Contact forces on a line: energy bounds for ABCD with masses 2 : 6 : 1 : 2

Particles on a continuous line, at zero total momentum, have H = Σpᵢ²/2mᵢ − Σgᵢⱼ δ(xᵢ − xⱼ), with ħ = 1, masses m_A = 2, m_B = 6, m_C = 1 and m_D = 2, and couplings g_AB = 2, g_AC = 3, g_AD = 4, g_BC = 2, g_BD = 1 and g_CD = 0. Bound the bottom E of the spectrum of ABCD, and test its stability.

Bounds given as decimals are rounded outwards (lower ones down, upper ones up), and decimal values of ε down. Percentages come from the printed numbers.

Pairs. If the kinetic energy is shared out as Σaᵢⱼpᵢⱼ², with pᵢⱼ conjugate to xᵢ − xⱼ, each attractive pair contributes at least −g²/4a. With μ the reduced mass, the naive a = 1/(6μ) drops the pairs' overall motion, and Hall and Post's a = (mᵢ + mⱼ)/(2μΣm) does not. Their optimized version also mixes spectators' momenta into each pᵢⱼ (particles are numbered alphabetically). Percentages are gaps to the best upper bound, relative to its size.
The attractive pairs AB, AC, AD, BC and BD get a = (1/9, 1/4, 1/6, 7/36, 1/9) and E ≥ −9 − 9 − 24 − 36/7 − 9/4 = −1383/28 (120%), or a = (8/33, 9/44, 2/11, 49/132, 8/33) and E ≥ −33/8 − 11 − 22 − 132/49 − 33/32 ≥ −40.86 (82%). With p₁₂ = (p₁ − p₂)/2 − (2/25)p₃ + (3/50)p₄, p₁₃ = (p₁ − p₃)/2 + (27/112)p₂ + (1/3)p₄, p₁₄ = (p₁ − p₄)/2 + (4/41)p₂ + (13/82)p₃, p₂₃ = (p₂ − p₃)/2 + (31/104)p₁ + (103/312)p₄ and p₂₄ = (p₂ − p₄)/2 + (1/26)p₁ + (19/91)p₃, the shares can be a = (0.2008, 0.4437, 0.4168, 0.2933, 0.1092), rounded down, and E ≥ −25.35 (13%).

Orderings. Cut space into the orderings of the particles, and split each contact's g into shares y and y′ for the two orderings that meet there. In one ordering, give the particles numbers u that step up by y from left to right. Completing the squares |∂ᵢΨ + 2mᵢuᵢΨ|², with Σmu shifted to 0, absorbs those shares and leaves the energy ε = −2[Σmu² − (Σmu)²/Σm], so E ≥ min ε. One choice is y = g/2. Another is Barta's, 2mᵢuᵢ = −∂ᵢ ln ψ for ψ = exp(−Σκᵢⱼ|xᵢ − xⱼ|) with κ = μg, and then ε is ψ's local energy. Mirror images are counted together.
Here κ = 3 (AB), 2 (AC), 4 (AD), 12/7 (BC), 3/2 (BD) and 0 (CD).
ordering | ε for y = g/2 | 2mu from ψ | its ε
ABCD | −108/11 | −9, −3/14, 26/7, 11/2 | −243/7
ABDC | −60/11 | −9, −3/14, 11/2, 26/7 | −243/7
ACBD | −258/11 | −9, 2/7, 45/14, 11/2 | −201/7
ACDB | −12 | −9, 2/7, 5/2, 87/14 | −351/14
ADBC | −258/11 | −9, 5/2, 39/14, 26/7 | −411/14
ADCB | −300/11 | −9, 5/2, 2/7, 87/14 | −351/14
BACD | −276/11 | −87/14, −3, 26/7, 11/2 | −279/14
BADC | −36 | −87/14, −3, 11/2, 26/7 | −279/14
BCAD | −738/11 | −87/14, −2/7, 1, 11/2 | −155/14
BDAC | −438/11 | −87/14, −5/2, 5, 26/7 | −251/14
CABD | −168/11 | −26/7, −5, 45/14, 11/2 | −151/7
CBAD | −364/11 | −26/7, −39/14, 1, 11/2 | −215/14
Halving is limited by BCAD, where u = (0, 1, 5/2, 9/2) and E ≥ −2[54 − 15²/11] = −738/11 (199%). Barta's choice is limited by ABCD, and gives E ≥ −243/7 (55%).

Best shares. Maximizing min ε, with y + y′ ≥ g at each contact, is a convex problem, whose solution is rounded here. The last column compares its multipliers with the orderings' probabilities in the best one-term trial state, each rounded so that they add up to 1.
ordering | y | ε | probability
ABCD | 1.67, 1.67, −0.44 | −22.68 | 0.067 / 0.052
ABDC | 1.78, 1.14, 0.44 | −22.85 | 0.101 / 0.084
ACBD | 1.97, 0.33, 0.89 | −22.75 | 0.065 / 0.055
ACDB | 2.22, 0.36, 0.11 | −22.74 | 0.046 / 0.047
ADBC | 2.4, −0.14, 1.37 | −22.77 | 0.120 / 0.105
ADCB | 2.45, −0.36, 0.63 | −22.74 | 0.054 / 0.056
BACD | 0.33, 2.25, −0.36 | −22.74 | 0.056 / 0.061
BADC | 0.22, 1.98, 0.36 | −22.71 | 0.090 / 0.098
BCAD | 0.4, 0.75, 1.55 | −22.85 | 0.058 / 0.077
BDAC | −0.06, 2.02, 0.78 | −22.62 | 0.091 / 0.102
CABD | 1.03, 1.42, 1.06 | −22.74 | 0.121 / 0.119
CBAD | 1.6, 0.58, 1.6 | −22.69 | 0.131 / 0.144
So E ≥ −22.85, and with six decimals in y, E ≥ −22.74 (1.3%, 0.2 s).

Upper bounds. The state exp(−Σ c × gap between neighbours) is continuous if each rate c depends only on the two groups that the gap separates, and an ordering then has weight Π1/c, as does its mirror image.
Barta's ψ has c = 9 (A|BCD), 87/14 (B|ACD), 26/7 (C|ABD), 11/2 (D|ABC), 129/14 (AB|CD), 61/7 (AC|BD) and 13/2 (AD|BC), and the weighted mean of its ε gives E ≤ −21.89. Rates (8.3, 7.1, 3.8, 6.1, 9.2, 8.8, 7.3) give −22.24, and a sum of six such terms gives −22.44 (6.4 s).

Result. The same method bounds the fragments, whose energies are the break-up thresholds. For the whole cluster, −22.74 ≤ E ≤ −22.44. The thresholds obey E(ABD) ≥ −14.66, E(ACD) ≥ −11.41, E(ABC) ≥ −10.42 and E(BC) + E(AD) ≥ −9.72, and the rest are no lower than the last, so ABCD is stable by at least 7.7.